Casimir bounds for Fe₈ as a sulfide-bridged cube

Sites 1, 3, 4, 6, 8 are Fe²⁺ (s = 2); sites 2, 5, 7 are Fe³⁺ (s = 5/2). H = Σ J Sᵢ·Sⱼ over 12 bonds (model values, cm⁻¹):
J = 150 on 1–2, 1–4, 1–5, 2–3, 3–4, 3–7, 4–8, 5–8, 7–8
J = 100 on 2–6, 5–6, 6–7
Bound E₀, the lowest of its 675,000 energies, by splitting H into solvable pieces.

Bounds, including those in the coupled state's steps, are rounded outwards (lower ones down, upper ones up). Gaps, the slack and its shares come from the printed numbers.

If H is a sum of pieces, E₀ is at least the sum of their lowest eigenvalues. S(A) sums the spins on the sites A, so S(A)² = Σ s(s+1) + 2Σ Sᵢ·Sⱼ. Two such spins of sizes a and b, coupled to c (written a ⊗ b → c), have S(A)·S(B) = [c(c+1) − a(a+1) − b(b+1)]/2. Images are under the 6 symmetries generated by (2 5)(3 8) and (1 3)(5 7).

Minimizing each bond, E₀ ≥ −6×150×2×(5/2 + 1) − 3×150×2×(2 + 1) − 3×100×2×(5/2 + 1) = −11100. That would need S₁·S(2,4,5) = −2×7 − 6 = −20, below its minimum −16.

A star is a site with some of its neighbours. A linear program shares the couplings among stars:
  150 S₁·S(2,4,5) ≥ −150×2×(7 + 1) = −2400; likewise S₃·S(2,4,7) and S₈·S(4,5,7)
  100 S₆·S(2,5,7) ≥ −100×2×(15/2 + 1) = −1700
So E₀ ≥ −3×2400 − 1700 = −8900. Bicliques such as S(1,3)·S(2,4) gain nothing.

Any state's mean energy bounds E₀ from above. A collinear state with 2, 4, 5, 7 down satisfies every bond and gives −6×750 − 3×600 − 3×500 = −7800. In a coupled state Sᵢ acts as gᵢS(A) (projection theorem), with g = 1 at first. Joining A to B adds the energy K times the product S(A)·S(B), where K = Σ J gᵢgⱼ over the bonds between them:
  Align S(1,6,8) to 6: g = 1/3.
  Align S(2,4,7) to 7: g = 2/7 for s = 2 and 5/14 for s = 5/2.
  S(2,4,7) with S₃, 7 ⊗ 2 → 5: product (30 − 56 − 6)/2 = −16, K = 2×150×(5/14) + 150×(2/7) = 150, energy −2400; g scales by (56 − 16)/30 = 4/3 and −1/3.
  S(2,3,4,7) with S₅, 5 ⊗ 5/2 → 15/2: product (63.75 − 30 − 8.75)/2 = 12.5, K = 0, energy 0; g scales by (30 + 12.5)/63.75 = 2/3 and 1/3.
  S(1,6,8) with S(2,3,4,5,7), 6 ⊗ 15/2 → 3/2: product (3.75 − 42 − 63.75)/2 = −51, K = 2×150×(20/63)×(1/3) + 2×150×(16/63)×(1/3) + 2×150×(1/3)×(1/3) + 2×100×(20/63)×(1/3) + 100×(1/3)×(1/3) = 23200/189, energy < −6260.3.
So E₀ ≤ −2400 − 6260.3 = −8660.3, with S = 3/2.

method | certified E₀ | relative gap to −8786.8
12 bonds | ≥ −11100.0 | 26%
+ 32 stars | ≥ −8900.0 | 1.3%
+ 6 bicliques | ≥ −8900.0 | 1.3%
+ mixtures of S(A)², S(B)², S(A)·S(B) (0.1 s) | ≥ −8900.0 | 1.3%
SDP, ⟨O†O⟩ ≥ 0 for O linear in the spins (9 moments, <0.1 s) | ≥ −11394.9 | 30%
SDP, O quadratic (100 moments, <0.1 s) | ≥ −8794.3 | 0.085%
collinear | ≤ −7800.0 | 11%
coupled | ≤ −8660.3 | 1.4%
matrix-product state (80 multiplets kept, S = 3/2, 1 s) | ≤ −8786.8 | 0

Uncertified ⟨Sᵢ·Sⱼ⟩, averaged over images, in the matrix-product state (coupled state in brackets): −5.65 (−5.59) on 1–2, −4.49 (−4.40) on 1–4, −5.59 (−5.49) on 2–6. The last split's slack, −8786.8 + 8900 = 113.2, divides among its pieces by how far their means in that state (from unrounded correlations) exceed their minima:
piece | mean | minimum | share with images
150 S₁·S(2,4,5) | −2370.4 | −2400 | 78%
100 S₆·S(2,5,7) | −1675.7 | −1700 | 21%
Rounding makes the shares total 99%.